16 s and d bosons between the U(5), O(6) and SU(3) limits: the lowest L = 4 level

In the interacting boson model of a nucleus, 16 bosons occupy one s and five d states. With n_d the number of d bosons, d̃_m = (−1)^m d_(−m) and T_k = [d† × d̃] coupled to rank k,
H = 12 n_d − Q·Q, Q = d†s + s†d̃ − 0.4 (√7/2) T₂,
in units of the quadrupole strength. Bound E, the lowest energy with angular momentum L = 4.

After allowing for any numerical error, bounds are rounded outwards (lower ones down, upper ones up), and gaps come from the printed numbers. In the pair matrices, diagonal elements are rounded down, and the others away from zero.

Q = 0.6 Q′ + 0.4 Q″ mixes generators of O(6) and SU(3), so Q·Q = 0.6 Q′·Q′ + 0.4 Q″·Q″ − 0.42 T₂·T₂. In the labels σ of O(6) and τ of O(5), Q′·Q′ = σ(σ + 4) − τ(τ + 3), while Q″·Q″ = C/2 − 3L(L + 1)/8 with the SU(3) Casimir C = λ² + μ² + λμ + 3λ + 3μ, and T₂·T₂ = [4n_d(n_d + 5) − 4τ(τ + 3) + L(L + 1)]/14. So at L = 4, H = f − 0.6 σ(σ + 4) − 0.2 C, with f = 12.6 n_d + 0.12 n_d² + 0.48 τ(τ + 3) + 3.6, and E is at least the sum of the parts' minima. This L allows τ = 2, 3, 4, 5, 6, … with n_d = τ, τ + 2, …, and f is least at n_d = 2, τ = 2. With σ ≤ 16 and C ≤ 32·35 (at λ = 32, μ = 0), E ≥ 34.08 − 192 − 224 ≥ −381.92. The first two parts both conserve τ, and together are tridiagonal in n_d, since σ(σ + 4) = 16·20 − P†P with P = d̃·d̃ − s². At τ = 2 the diagonal is (−48.72, −41.28, −23.28, 5.28, 44.4, 94.08, 154.32, 225.12) and the off-diagonal −0.6·(√3276, √5808, √7020, √6720, √5100, √2736, √588), with no eigenvalue below −103.14. Next, τ = 3 has none below −94.56, τ = 4 none below −83.95 and τ = 5 none below −71.34, nor do the remaining τ. So E ≥ −103.14 − 224 ≥ −327.14.

H is also a sum over 120 pairs, once one-body terms are shared among 15 partners. On the pair states (s², d²) of spin 0, (sd, d²) of spin 2 and d² of spin 4, the pair Hamiltonian, rounded so that its lowest eigenvalues can only fall, is [−0.6667, −4.4722; −4.4722, 0.8693], [−1.6187, 1.4967; 1.4967, 1.5493] and 1.2693, with lowest eigenvalues ≥ −4.4364, −2.214 and 1.2693. So E ≥ 120·(−4.4364) ≥ −532.37. Fixing ⟨L·L⟩ = 20 gives −336.28. That optimum is no state, since its unrounded moments give ⟨|d†s − s†d̃|²⟩ ≈ −278 and ⟨T₃·T₃⟩ ≈ −38.

Squares of one-body operators can't be negative, so they can be subtracted from H first, as can any multiple of L·L − 20, which vanishes in this sector. The best choice, rounded, is O₁†·O₁ + 0.74 T₃·T₃ + 0.392 (L·L − 20), with O₁ = −0.23 d†s + 0.32 s†d̃ + 0.06 (√7/2) T₂. The pair matrices become [−0.6366, −4.143; −4.143, 7.2318], [−1.9594, 1.4866; 1.4866, 2.3191] and −2.4192, with lowest eigenvalues ≥ −2.4158, −2.4253 and −2.4192. So E ≥ 120·(−2.4253) ≥ −291.04. Unrounded, the bound is −290.50. Reoptimized, it falls to −292.50 without the squares of rank 2 and −292.93 without T₃·T₃, while any other one kind can be left out to these digits.

The lowest L = 4 states of the three symmetry limits, and diagonalization (813 states), give upper bounds. The relaxations' moments are uncertified.
source | bound on E | ⟨n_d⟩ | ⟨n_d²⟩ | ⟨Q·Q⟩
U(5) vibrator | ≤ −104.71 | 2.00 | 4.00 | 128.72
O(6) γ-soft rotor | ≤ −228.96 | 7.35 | 58.20 | 317.20
SU(3) rotor | ≤ −236.93 | 10.43 | 112.46 | 362.10
diagonalization | ≤ −281.68 | 7.28 | 57.06 | 369.04
with squares (40 ms) | ≥ −290.50 | 7.00 | 57.44 | 374.49
pairs and L·L (20 ms) | ≥ −336.28 | 5.92 | 94.71 | 407.31
So −290.50 ≤ E ≤ −281.68, with the lower bound from the unrounded squares, which aren't printed. Relative to the quadrupole energy 369.04, the gaps are 27% for the separate Casimirs, 12% for the tridiagonal bound, 15% for pairs with ⟨L·L⟩ fixed and 2.4% with squares.

Two lower bounds and the upper bound, for even L up to 8:
L | tridiagonal | with squares | E ≤
0 | −341.59 | −298.31 | −291.69
2 | −336.15 | −295.98 | −288.66
4 | −327.14 | −290.50 | −281.68
6 | −314.60 | −281.83 | −270.92
8 | −298.59 | −269.83 | −256.55
E(2) − E(0) lies between −4.29 and 9.65, so these bounds don't order the two.